Critical couplings of two, three and many bosons with the attraction e^(−r) + e^(−4r)

In the 3D continuum (ħ = 1), N bosons have H = Σ pᵢ²/2 − gΣ v(rᵢⱼ), with v = e^(−r) + e^(−4r). Let g(N) be the infimum of the g at which H takes negative values. Bound g(3), and compare with g(2).

Final and intermediate bounds are rounded outwards (lower ones down, upper ones up), with the terms of ⟨v⟩ rounded down and the closing ranges of g inwards. Gaps come from the printed bounds.

1. Reduction to a pair. Since Σ pᵢ² ≥ Σ (pᵢ − pⱼ)²/N, H is at least 2/N of a sum of two-body Hamiltonians with coupling Ng/2. So g(N) ≥ 2g(2)/N. As v ≥ 0, by Birman and Schwinger 1/g(2) is the largest eigenvalue of the s-wave kernel K = √v(r)·min(r, r′)·√v(r′) on r > 0. No eigenvalue is negative, so the largest lies between tr K²/tr K and √(tr K²) ≤ tr K.

2. The trace. tr K = ∫rv dr = 1 + 1/16 = 17/16, so g(2) ≥ 0.9411 and g(3) ≥ 2·0.9411/3 ≥ 0.627.

3. The trace of the square. tr K² = 2∫vI dr, where I = ∫₀ʳ s²v ds = 65/32 − (2 + 2r + r²)e^(−r) − (1/32 + r/8 + r²/4)e^(−4r). Collecting equal exponents, tr K² = 2(65/32 − 7/4 + 65/128 − 0.51125 − 7/1024) = 0.541953125. So 1.358 ≤ 1/√(tr K²) ≤ g(2) ≤ tr K/tr K² ≤ 1.961, and g(3) ≥ 2·1.358/3 = 679/750 ≥ 0.905.

4. Three bosons. In exp(−0.2(r₁₂ + r₁₃ + r₂₃)), integrating out the third particle gives r₁₂ the density (64r²/875 + 128r³/4375 + 256r⁴/65625)e^(−0.8r), so ⟨v⟩ ≥ 0.025083 + 0.016722 + 0.004954 + 0.001322 + 0.000330 + 0.000036 = 0.048447. By parts, the kinetic energy for each pair is 0.2⟨1/r⟩ = 2/35, and ⟨H⟩ < 0 once g⟨v⟩ exceeds it. So g(3) ≤ (2/35)/0.048447 ≤ 1.180.

5. Many bosons. With all in e^(−r/2), r₁₂ has the density (r²/16 + r³/16 + r⁴/48)e^(−r), so ⟨v⟩ ≥ 0.015625 + 0.023437 + 0.015625 + 0.001 + 0.0006 + 0.00016 = 0.056447. The relative kinetic energy is (1/8)(N − 1), against gN(N − 1)⟨v⟩/2. So N·g(N) ≤ (1/4)/0.056447 ≤ 4.429, while step 1 gives N·g(N) ≥ 2.716.

Result: 0.905 ≤ g(3) ≤ 1.180. Relative to the lower bound on g(2), 1.358, the gaps are 40.7% (trace) and 20.3% (trace of the square). For 1.180 < g < 1.358, three bind and two don't. For 0.886 < g < 0.905, five have negative energy and three don't. Numerically g(2) ≈ 1.393 (uncertified).

Second case. N bosons have H = Σ pᵢ²/2 − gΣ v(rᵢⱼ), with v = e^(−r) + 8e^(−4r).

1. Reduction to a pair. As in the last case.

2. The trace. tr K = ∫rv dr = 1 + 1/2 = 3/2, so g(2) ≥ 0.6666 and g(3) ≥ 2·0.6666/3 ≥ 0.444.

3. The trace of the square. tr K² = 2∫vI dr, where I = ∫₀ʳ s²v ds = 9/4 − (2 + 2r + r²)e^(−r) − (1/4 + r + 2r²)e^(−4r). Collecting equal exponents, tr K² = 2(9/4 − 7/4 + 9/2 − 4.09 − 7/16) = 0.945. So 1.028 ≤ 1/√(tr K²) ≤ g(2) ≤ tr K/tr K² ≤ 1.588, and g(3) ≥ 2·1.028/3 = 257/375 ≥ 0.685.

4. Three bosons. In exp(−(1/4)(r₁₂ + r₁₃ + r₂₃)), integrating out the third particle gives r₁₂ the density (r²/7 + r³/14 + r⁴/84)e^(−r), so ⟨v⟩ ≥ 0.035714 + 0.026785 + 0.008928 + 0.018285 + 0.005485 + 0.000731 = 0.095928. By parts, the kinetic energy for each pair is (1/4)⟨1/r⟩ = 5/56, and ⟨H⟩ < 0 once g⟨v⟩ exceeds it. So g(3) ≤ (5/56)/0.095928 ≤ 0.931.

5. Many bosons. With all in e^(−2r/3), r₁₂ has the density (4r²/27 + 16r³/81 + 64r⁴/729)e^(−4r/3), so ⟨v⟩ ≥ 0.02332 + 0.03998 + 0.03046 + 0.01562 + 0.01171 + 0.00390 = 0.12499. The relative kinetic energy is (2/9)(N − 1), against gN(N − 1)⟨v⟩/2. So N·g(N) ≤ (4/9)/0.12499 ≤ 3.556, while step 1 gives N·g(N) ≥ 2.056.

Result: 0.685 ≤ g(3) ≤ 0.931. Relative to the lower bound on g(2), 1.028, the gaps are 47.4% (trace) and 23.9% (trace of the square). For 0.931 < g < 1.028, three bind and two don't. For 0.593 < g < 0.685, six have negative energy and three don't. Numerically g(2) ≈ 1.070 (uncertified).

Third case. N bosons have H = Σ pᵢ²/2 − gΣ v(rᵢⱼ), with v = e^(−r) + 48e^(−4r).

1. Reduction to a pair. As in the last case.

2. The trace. tr K = ∫rv dr = 1 + 3 = 4, so g(2) ≥ 0.25 and g(3) ≥ 2·0.25/3 = 1/6 ≥ 0.1666.

3. The trace of the square. tr K² = 2∫vI dr, where I = ∫₀ʳ s²v ds = 7/2 − (2 + 2r + r²)e^(−r) − (3/2 + 6r + 12r²)e^(−4r). Collecting equal exponents, tr K² = 2(7/2 − 7/4 + 42 − 24.54 − 63/4) = 6.92. So 0.3801 ≤ 1/√(tr K²) ≤ g(2) ≤ tr K/tr K² ≤ 0.5781, and g(3) ≥ 2·0.3801/3 = 0.2534.

4. Three bosons. In exp(−(5/8)(r₁₂ + r₁₃ + r₂₃)), integrating out the third particle gives r₁₂ the density (125r²/56 + 625r³/224 + 3125r⁴/2688)e^(−5r/2), so ⟨v⟩ ≥ 0.1041 + 0.1115 + 0.0531 + 0.7802 + 0.4501 + 0.1154 = 1.6144. By parts, the kinetic energy for each pair is (5/8)⟨1/r⟩ = 125/224, and ⟨H⟩ < 0 once g⟨v⟩ exceeds it. So g(3) ≤ (125/224)/1.6144 ≤ 0.3457.

5. Many bosons. With all in e^(−3r/2), r₁₂ has the density (27r²/16 + 81r³/16 + 81r⁴/16)e^(−3r), so ⟨v⟩ ≥ 0.0527 + 0.1186 + 0.1186 + 0.4723 + 0.6072 + 0.3469 = 1.7163. The relative kinetic energy is (9/8)(N − 1), against gN(N − 1)⟨v⟩/2. So N·g(N) ≤ (9/4)/1.7163 ≤ 1.311, while step 1 gives N·g(N) ≥ 0.7602.

Result: 0.2534 ≤ g(3) ≤ 0.3457. Relative to the lower bound on g(2), 0.3801, the gaps are 47.1% (trace) and 24.3% (trace of the square). For 0.3457 < g < 0.3801, three bind and two don't. For 0.2185 < g < 0.2534, six have negative energy and three don't. Numerically g(2) ≈ 0.3926 (uncertified).

Fourth case. N bosons have H = Σ pᵢ²/2 − gΣ v(rᵢⱼ), with v = e^(−r) − e^(−4r).

1. Reduction to a pair. As in the last case.

2. The trace. tr K = ∫rv dr = 1 − 1/16 = 15/16, so g(2) ≥ 1.066 and g(3) ≥ 2·1.066/3 = 533/750 ≥ 0.710.

3. The trace of the square. tr K² = 2∫vI dr, where I = ∫₀ʳ s²v ds = 63/32 − (2 + 2r + r²)e^(−r) + (1/32 + r/8 + r²/4)e^(−4r). Collecting equal exponents, tr K² = 2(63/32 − 7/4 − 63/128 + 0.51125 − 7/1024) = 0.461953125. So 1.471 ≤ 1/√(tr K²) ≤ g(2) ≤ tr K/tr K² ≤ 2.030, and g(3) ≥ 2·1.471/3 = 1471/1500 ≥ 0.980.

4. Three bosons. In exp(−0.2(r₁₂ + r₁₃ + r₂₃)), integrating out the third particle gives r₁₂ the density (64r²/875 + 128r³/4375 + 256r⁴/65625)e^(−0.8r), so ⟨v⟩ ≥ 0.025083 + 0.016722 + 0.004954 − 0.001323 − 0.000331 − 0.000037 = 0.045068. By parts, the kinetic energy for each pair is 0.2⟨1/r⟩ = 2/35, and ⟨H⟩ < 0 once g⟨v⟩ exceeds it. So g(3) ≤ (2/35)/0.045068 ≤ 1.268.

5. Many bosons. With all in e^(−r/2), r₁₂ has the density (r²/16 + r³/16 + r⁴/48)e^(−r), so ⟨v⟩ ≥ 0.015625 + 0.023437 + 0.015625 − 0.001 − 0.0006 − 0.00016 = 0.052927. The relative kinetic energy is (1/8)(N − 1), against gN(N − 1)⟨v⟩/2. So N·g(N) ≤ (1/4)/0.052927 ≤ 4.724, while step 1 gives N·g(N) ≥ 2.942.

Result: 0.980 ≤ g(3) ≤ 1.268. Relative to the lower bound on g(2), 1.471, the gaps are 37.9% (trace) and 19.6% (trace of the square). For 1.268 < g < 1.471, three bind and two don't. For 0.945 < g < 0.980, five have negative energy and three don't. Numerically g(2) ≈ 1.500 (uncertified).